30 free fermions in a polyomino of 13 squares

· · · A ·
B C · D E
F G H I ·
J K L · ·
M · · · ·

A to M are unit squares. Spinless fermions fill the lowest 30 levels λₙ of the continuum −∇² in their union, which has hard walls. Bound each level and the total energy. Which level is sin πx sin πy?

Bounds are rounded outwards (lower ones down, upper ones up). Gaps and percentages come from the printed bounds.

With area 13, the Li–Yau bound on the sum is 2π×30²/13 ≥ 434.9. Cutting the region into rectangles, and freeing each side that isn't entirely wall, lowers every level. A rectangle's levels are π² times the sum of (half-waves/length)² along x and y:

piece | size | hard on | levels/π²
A | 1×1 | left, right, top | 1 + (1/2)² = 5/4; 1 + (3/2)² = 13/4; too high: 2² + (1/2)² = 17/4
BCFGJK | 2×3 | left, top | (1/4)² + (1/6)² = 13/144; (1/4)² + (1/2)² = 5/16; (3/4)² + (1/6)² = 85/144; (1/4)² + (5/6)² = 109/144; (3/4)² + (1/2)² = 13/16; (3/4)² + (5/6)² = 181/144; (1/4)² + (7/6)² = 205/144; (5/4)² + (1/6)² = 229/144; (5/4)² + (1/2)² = 29/16; (3/4)² + (7/6)² = 277/144; (5/4)² + (5/6)² = 325/144; (1/4)² + (3/2)² = 37/16; (3/4)² + (3/2)² = 45/16; (5/4)² + (7/6)² = 421/144; (7/4)² + (1/6)² = 445/144; too high: (7/4)² + (1/2)² = 53/16
D | 1×1 | left | (1/2)² + 0 = 1/4; (1/2)² + 1 = 5/4; (3/2)² + 0 = 9/4; (3/2)² + 1 = 13/4; too high: (1/2)² + 2² = 17/4
E | 1×1 | right, bottom, top | (1/2)² + 1 = 5/4; (3/2)² + 1 = 13/4; too high: (1/2)² + 2² = 17/4
HL | 1×2 | bottom, top | 0 + (1/2)² = 1/4; 0 + 1 = 1; 1 + (1/2)² = 5/4; 1 + 1 = 2; 0 + (3/2)² = 9/4; 1 + (3/2)² = 13/4; too high: 0 + 2² = 4
I | 1×1 | right, bottom | (1/2)² + (1/2)² = 1/2; (1/2)² + (3/2)² = 5/2; (3/2)² + (1/2)² = 5/2; too high: (3/2)² + (3/2)² = 9/2
M | 1×1 | left, right, bottom | 1 + (1/2)² = 5/4; 1 + (3/2)² = 13/4; too high: 2² + (1/2)² = 17/4

Hard partitions raise every level:

piece | size | levels/π²
ADI | 1×3 | 1 + (1/3)² = 10/9; 1 + (2/3)² = 13/9; 1 + 1 = 2; 1 + (4/3)² = 25/9; 1 + (5/3)² = 34/9; 2² + (1/3)² = 37/9; 2² + (2/3)² = 40/9; too high: 1 + 2² = 5
BC | 2×1 | (1/2)² + 1 = 5/4; 1 + 1 = 2; (3/2)² + 1 = 13/4; (1/2)² + 2² = 17/4; too high: 1 + 2² = 5
E, M | 1×1 | 1 + 1 = 2; too high: 1 + 2² = 5
FGHJKL | 3×2 | (1/3)² + (1/2)² = 13/36; (2/3)² + (1/2)² = 25/36; (1/3)² + 1 = 10/9; 1 + (1/2)² = 5/4; (2/3)² + 1 = 13/9; 1 + 1 = 2; (4/3)² + (1/2)² = 73/36; (1/3)² + (3/2)² = 85/36; (2/3)² + (3/2)² = 97/36; (4/3)² + 1 = 25/9; (5/3)² + (1/2)² = 109/36; 1 + (3/2)² = 13/4; (5/3)² + 1 = 34/9; (4/3)² + (3/2)² = 145/36; (1/3)² + 2² = 37/9; 2² + (1/2)² = 17/4; (2/3)² + 2² = 40/9; too high: 1 + 2² = 5

Crouzeix–Raviart levels μₙ on triangles of diameter at most h give 1/λₙ ≤ 1/μₙ + (0.1893h)² (Liu). This proves λ₃₇ ≥ 45.3, which lets the Lehmann–Goerisch method turn 36 piecewise polynomial Ritz functions into lower bounds. Level by level, there are four lower bounds and two upper ones:

n | ≥ cut | ≥ enclosing 5×5 box | ≥ Liu | ≥ Lehmann | ≤ Ritz | ≤ partitioned
1 | 0.89 | 0.78 | 2.64 | 2.6551 | 2.6552 | 3.57
2 | 2.46 | 1.97 | 5.40 | 5.4296 | 5.4297 | 6.86
3 | 2.46 | 1.97 | 6.52 | 6.5708 | 6.5709 | 10.97
4 | 3.08 | 3.15 | 7.70 | 7.8016 | 7.8017 | 10.97
5 | 4.93 | 3.94 | 9.90 | 9.9921 | 9.9923 | 12.34
6 | 5.82 | 3.94 | 10.56 | 10.6307 | 10.6308 | 12.34
7 | 7.47 | 5.13 | 11.17 | 11.2613 | 11.2614 | 14.26
8 | 8.01 | 5.13 | 12.43 | 12.5277 | 12.5278 | 14.26
9 | 9.86 | 6.71 | 14.70 | 14.8054 | 14.8055 | 19.74
10 | 12.33 | 6.71 | 14.87 | 14.9609 | 14.9610 | 19.74
11 | 12.33 | 7.10 | 15.21 | 15.3121 | 15.3122 | 19.74
12 | 12.33 | 7.89 | 17.48 | 17.6303 | 17.6304 | 19.74
13 | 12.33 | 7.89 | 19.33 | 19.5178 | 19.5180 | 19.74
14 | 12.33 | 9.86 | 19.42 | 19.5884 | 19.5885 | 20.02
15 | 12.40 | 9.86 | 19.60 | 19.7392 | 19.7393 | 23.31
16 | 14.05 | 10.26 | 23.04 | 23.3131 | 23.3133 | 26.60
17 | 15.69 | 10.26 | 23.56 | 23.8120 | 23.8122 | 27.42
18 | 17.88 | 11.44 | 24.83 | 25.1170 | 25.1173 | 27.42
19 | 18.98 | 11.44 | 26.31 | 26.6149 | 26.6152 | 29.89
20 | 19.73 | 12.63 | 26.95 | 27.3060 | 27.3063 | 32.08
21 | 22.20 | 13.42 | 28.49 | 28.9018 | 28.9022 | 32.08
22 | 22.20 | 13.42 | 28.96 | 29.3450 | 29.3454 | 37.29
23 | 22.27 | 14.60 | 29.24 | 29.6066 | 29.6071 | 37.29
24 | 22.82 | 14.60 | 31.44 | 31.9143 | 31.9148 | 39.76
25 | 24.67 | 15.79 | 32.70 | 33.1608 | 33.1618 | 40.58
26 | 24.67 | 15.79 | 34.70 | 35.2989 | 35.3003 | 40.58
27 | 27.75 | 16.18 | 35.91 | 36.4274 | 36.4297 | 41.95
28 | 28.85 | 16.18 | 36.26 | 36.9189 | 36.9207 | 41.95
29 | 30.49 | 17.76 | 37.44 | 38.1081 | 38.1113 | 43.87
30 | 32.07 | 17.76 | 38.38 | 39.2075 | 39.2107 | 43.87

Below, bracketing sums the cut and partitioned columns, and the finer Liu row and the last row sum theirs. The other rows are separate runs. Rows with a polynomial degree use Lehmann–Goerisch and Ritz, on meshes that are plain or graded towards the re-entrant corners. Liu's totals are compared with the last upper bound.

method | size | total ≥ | total ≤ | gap/upper | time
bracketing | 7 and 5 pieces | 463 | 771 | 40% | –
Liu, h = 0.35 | 580 edges | 550.5 | – | 16% | 0.1 s
Liu, h = 0.088 | 9808 edges | 645.1 | – | 1.3% | 2.5 s
degree 2 | 165 functions | no bound, as Ritz value 36 is 48.95 | 696.1 | – | 20 ms
degree 3 | 403 functions | no bound, as Ritz value 36 is 45.36 | 657.0 | – | 50 ms
degree 3, graded | 1015 functions | 618 | 656 | 5.8% | 0.2 s
degree 5, graded | 4671 functions | 653.475 | 653.493 | 0.0028% | 1.0 s

The function sin πx sin πy vanishes on every grid line, so 2π² = 19.739… is an exact level. Only the enclosure of λ₁₅ contains it, so it is that level, and simple. It has 13 nodal domains, where Courant's theorem allows 15.